The best order of 7 unequal ions in a linear harmonic trap

7 classical particles move on the x axis: 4 of kind A (charge q = 1, trap energy 0.5x²), 2 of kind B (charge q = 1, trap energy 0.5x² − 0.1x) and 1 of kind C (charge q = 2, trap energy x² − 0.2x). A pair at distance r adds qq′/r. Find the order in the ground state, and enclose its energy E₀.

Bounds, including the cost of other orders, are rounded outwards (lower ones down, upper ones up), and the closest rival's energy down and its slack up. Percentages come from the printed bounds.

In a fixed order each pair energy is convex in x′ − x, so it lies above its tangent at trial positions, a constant force qq′/r². The particles then decouple. With G the net force on one from the others and the linear term, minimizing kx²/2 − Gx, where k = q, gives E ≥ E_trial − Σ (kx − G)²/(2k) for that whole order. Take AAAACBB at −2.41, −1.58, −0.87, −0.19, 0.68, 1.62, 2.46. For each later particle, a row gives the distance, the pair energy and the force on that particle.
A₁ | 0.83, 1.204819, 1.452 | 1.54, 0.649351, 0.422 | 2.22, 0.45045, 0.203 | 3.09, 0.647249, 0.209 | 4.03, 0.248139, 0.062 | 4.87, 0.205339, 0.042
A₂ | 0.71, 1.408451, 1.984 | 1.39, 0.719424, 0.518 | 2.26, 0.884956, 0.392 | 3.2, 0.3125, 0.098 | 4.04, 0.247525, 0.061
A₃ | 0.68, 1.470588, 2.163 | 1.55, 1.290323, 0.832 | 2.49, 0.401606, 0.161 | 3.33, 0.3003, 0.09
A₄ | 0.87, 2.298851, 2.642 | 1.81, 0.552486, 0.305 | 2.65, 0.377358, 0.142
C₅ | 0.94, 2.12766, 2.263 | 1.78, 1.123596, 0.631
B₆ | 0.84, 1.190476, 1.417
particle | G | kx | slack
A₁ | −2.39 | −2.41 | 0.00020
A₂ | −1.601 | −1.58 | 0.00022
A₃ | −0.84 | −0.87 | 0.00045
A₄ | −0.205 | −0.19 | 0.00011
C₅ | 1.381 | 1.36 | 0.00011
B₆ | 1.572 | 1.62 | 0.0012
B₇ | 2.483 | 2.46 | 0.00026
The rows' pair energies sum to 3.405347 + 3.572856 + 3.462817 + 3.228695 + 3.251256 + 1.190476, and the trap adds 8.805150. The minimum for AAAACBB is therefore in [26.9140, 26.9166].

trial for AAAACBB | lower | upper | gap/E₀
equal spacing 0.8 from −2.4, matched to the equilibrium | 25.0 | 27.2 | 8.2%
equilibrium rounded to 0.1 | 26.73 | 26.94 | 0.78%
equilibrium rounded to 0.01 | 26.9140 | 26.9166 | 0.0097%
equilibrium rounded to 0.001 | 26.91629 | 26.91641 | 0.00045%

The closest rival, AAACABB, taken at −2.39, −1.55, −0.83, 0.05, 0.92, 1.65, 2.48, has the unbalanced forces 0.031, −0.066, 0.007, 0.038, 0.017, −0.022, 0.016, so it can't go below its energy less its slack, 26.9885 − 0.0036 = 26.9849. Certifying all 105 orders at their equilibria, in interval arithmetic, took 0.2 s. The table has the lowest 14 and the highest two.
rank | order | spacings | E, at least
1 | AAAACBB | 0.83, 0.71, 0.68, 0.87, 0.94, 0.85 | 26.91639
2 | AAACABB | 0.83, 0.73, 0.88, 0.87, 0.73, 0.83 | 26.9882
3 | AAAABCB | 0.82, 0.71, 0.67, 0.67, 0.88, 1.08 | 27.060
4 | AAACBAB | 0.83, 0.73, 0.88, 0.87, 0.71, 0.84 | 27.060
5 | AAABCAB | 0.83, 0.71, 0.68, 0.86, 0.92, 0.85 | 27.095
6 | AAABACB | 0.82, 0.71, 0.67, 0.66, 0.89, 1.08 | 27.126
7 | AAACBBA | 0.83, 0.73, 0.88, 0.87, 0.72, 0.82 | 27.142
8 | AACAABB | 0.85, 0.94, 0.85, 0.67, 0.72, 0.83 | 27.156
9 | AABACAB | 0.83, 0.72, 0.67, 0.86, 0.92, 0.85 | 27.163
10 | AAABCBA | 0.83, 0.71, 0.68, 0.86, 0.93, 0.83 | 27.179
11 | AABAACB | 0.82, 0.71, 0.66, 0.66, 0.89, 1.08 | 27.192
12 | AACABAB | 0.85, 0.94, 0.85, 0.68, 0.70, 0.83 | 27.227
13 | ABAACAB | 0.83, 0.70, 0.67, 0.86, 0.92, 0.85 | 27.234
14 | AABCAAB | 0.83, 0.73, 0.87, 0.86, 0.72, 0.84 | 27.235
104 | CBABAAA | 0.93, 0.66, 0.64, 0.65, 0.69, 0.81 | 28.36
105 | CBBAAAA | 0.93, 0.66, 0.63, 0.65, 0.69, 0.81 | 28.42
The first equilibrium's energy is at most 26.91640. So 26.91639 ≤ E₀ ≤ 26.91640, and the ground state is AAAACBB. Any other order costs at least 0.071 more, about 0.26% of E₀.